Free energy of a sixteen-vertex model on the square lattice

Each edge of the infinite square lattice is empty (0) or carries a bond (1). A vertex has Boltzmann weight 1 with no bond, two bonds in line, two bonds at a right angle or four bonds; 3 with one bond; and is otherwise forbidden. Bound κ = lim Z^(1/N), where Z sums these weights on a rectangle of N vertices, with the outgoing edges free. The free energy per vertex is −kT ln κ.

Bounds are rounded outwards (lower ones down, upper ones up), and the gaps between them come from the printed numbers.

Let λₙ and μₙ be the growth factors of Z per row on an open strip and on a cylinder, with rows of n vertices. Building Z column by column instead uses a matrix S that is symmetric, because the weights are mirror symmetric. Rayleigh's principle for S, with half of a strip as trial vector, gives κ^(n−m) ≥ λₙ/λₘ for even m < n, and tr Sⁿ gives κⁿ ≤ μₙ for even n (Calkin–Wilf).

Each growth factor is the top eigenvalue of a transfer matrix T, in which a row stands for the n edges that lead to the next. Rows equivalent under spatial symmetry form one class. Entry (i, j) sums the weights of all rows of class j that can follow one of class i. Rows that are forbidden, or that nothing can follow, are left out.

With no vertices a row is one free edge, so λ₀ = 2.
Strip of 1, on 0, 1: T = [8 5; 5 2], so λ₁ = 5 + √34 ≈ 10.831.
Strip of 2, on 00, 01, 11: T = [32 40 17; 20 25 5; 17 10 2] has the characteristic factor x³ − 59x² − 225x + 2025, so λ₂ ≈ 62.098.
Cylinder of 2, joined both ways round, on 00, 01, 11: T = [20 18 11; 9 13 3; 11 6 2] has the characteristic factor x³ − 35x² + 25x + 549, so μ₂ ≈ 33.779.
Strip of 3, on 000, 001, 010, 011, 101, 111: T = [128 160 80 136 41 56; 80 73 68 76 20 17; 80 136 32 40 56 17; 68 76 20 25 17 5; 41 40 56 34 8 5; 56 34 17 10 5 2] maps (27, 16, 17, 11, 9, 7) to (9633, 5619, 5943, 3855, 3180, 2514), so 5943/17 ≤ λ₃ ≤ 2514/7. Numerically, λ₃ ≈ 353.32.
Cylinder of 3, on 000, 001, 011, 111: T = [56 126 87 36; 42 78 54 11; 29 54 24 3; 36 33 9 2] maps (30, 19, 12, 10) to (5478, 3500, 2214, 1835), so 5478/30 ≤ μ₃ ≤ 2214/12. Numerically, μ₃ ≈ 183.66.
Strip of 4, on 0000, 0001, 0010, 0011, 0101, 0110, 0111, 1001, 1011, 1111: T = [512 640 640 544 328 272 448 218 286 185; 320 346 436 223 223 224 253 80 109 56; 320 436 400 304 304 80 136 143 226 56; 272 223 304 217 109 68 76 41 76 17; 164 223 304 109 217 68 76 68 76 17; 272 448 160 136 136 32 40 185 112 17; 224 253 136 76 76 20 25 56 34 5; 218 160 286 82 136 185 112 32 40 17; 143 109 226 76 76 56 34 20 25 5; 185 112 112 34 34 17 10 17 10 2] maps (55, 32, 33, 22, 19, 23, 15, 19, 12, 10) to (110360, 64538, 67085, 43538, 37787, 46517, 30377, 38129, 24455, 19853), so 43538/22 ≤ λ₄ ≤ 24455/12. Numerically, λ₄ ≈ 2012.6.
Cylinder of 4, on 0000, 0001, 0011, 0101, 0111, 1111: T = [272 624 584 130 384 119; 156 413 276 138 206 36; 146 276 197 58 90 11; 65 276 116 139 90 11; 96 206 90 45 35 3; 119 144 44 22 12 2] maps (46, 27, 19, 15, 12, 10) to (48204, 28473, 19971, 15921, 12813, 10692), so 48204/46 ≤ μ₄ ≤ 10692/10. Numerically, μ₄ ≈ 1053.7.

Each eigenvalue lies between a Rayleigh quotient and the largest ratio (Tv)ᵢ/vᵢ of a positive vector (Collatz–Wielandt), and what follows uses those enclosures unrounded, or the exact values. The table skips some odd n, takes the best m, and gives the least gap so far in ln κ over the estimated entropy, Δ ≈ 0.992 per vertex.
n | m | κ ≥ | κ ≤ | gap/Δ | time
1 | 0 | 5.4154 | – | – | <0.01 s
2 | 0 | 5.5721 | 5.8120 | 4.2% | <0.01 s
3 | 2 | 5.6896 | – | 2.1% | <0.01 s
4 | 2 | 5.6929 | 5.6975 | 0.081% | <0.01 s
5 | 4 | 5.6952 | – | 0.041% | <0.01 s
6 | 4 | 5.69535 | 5.69547 | 0.0021% | <0.01 s
8 | 6 | 5.6954045 | 5.6954075 | 5.3×10⁻⁵% | <0.01 s
10 | 8 | 5.695405476 | 5.695405574 | 1.7×10⁻⁶% | 0.02 s
12 | 10 | 5.6954054951 | 5.6954054989 | 6.7×10⁻⁸% | 0.05 s

Parity matters here: λ₂/λ₁ = 5.733 exceeds κ and μ₃^(1/3) = 5.684 is below κ.

Altogether 1.73965979631 ≤ ln κ ≤ 1.73965979699. With all weights raised to the powers 1 ∓ 0.0001, μ₁₂ gives κ ≤ 5.6949795691 and κ ≤ 5.6958314767. As ln κ is convex in that power, chords to κ ≥ 5.6954054951 bound its slope, the mean log weight per vertex: 0.747869 ≤ ⟨ln w⟩ ≤ 0.747912. So the entropy has 0.991747 ≤ ln κ − ⟨ln w⟩ ≤ 0.991791.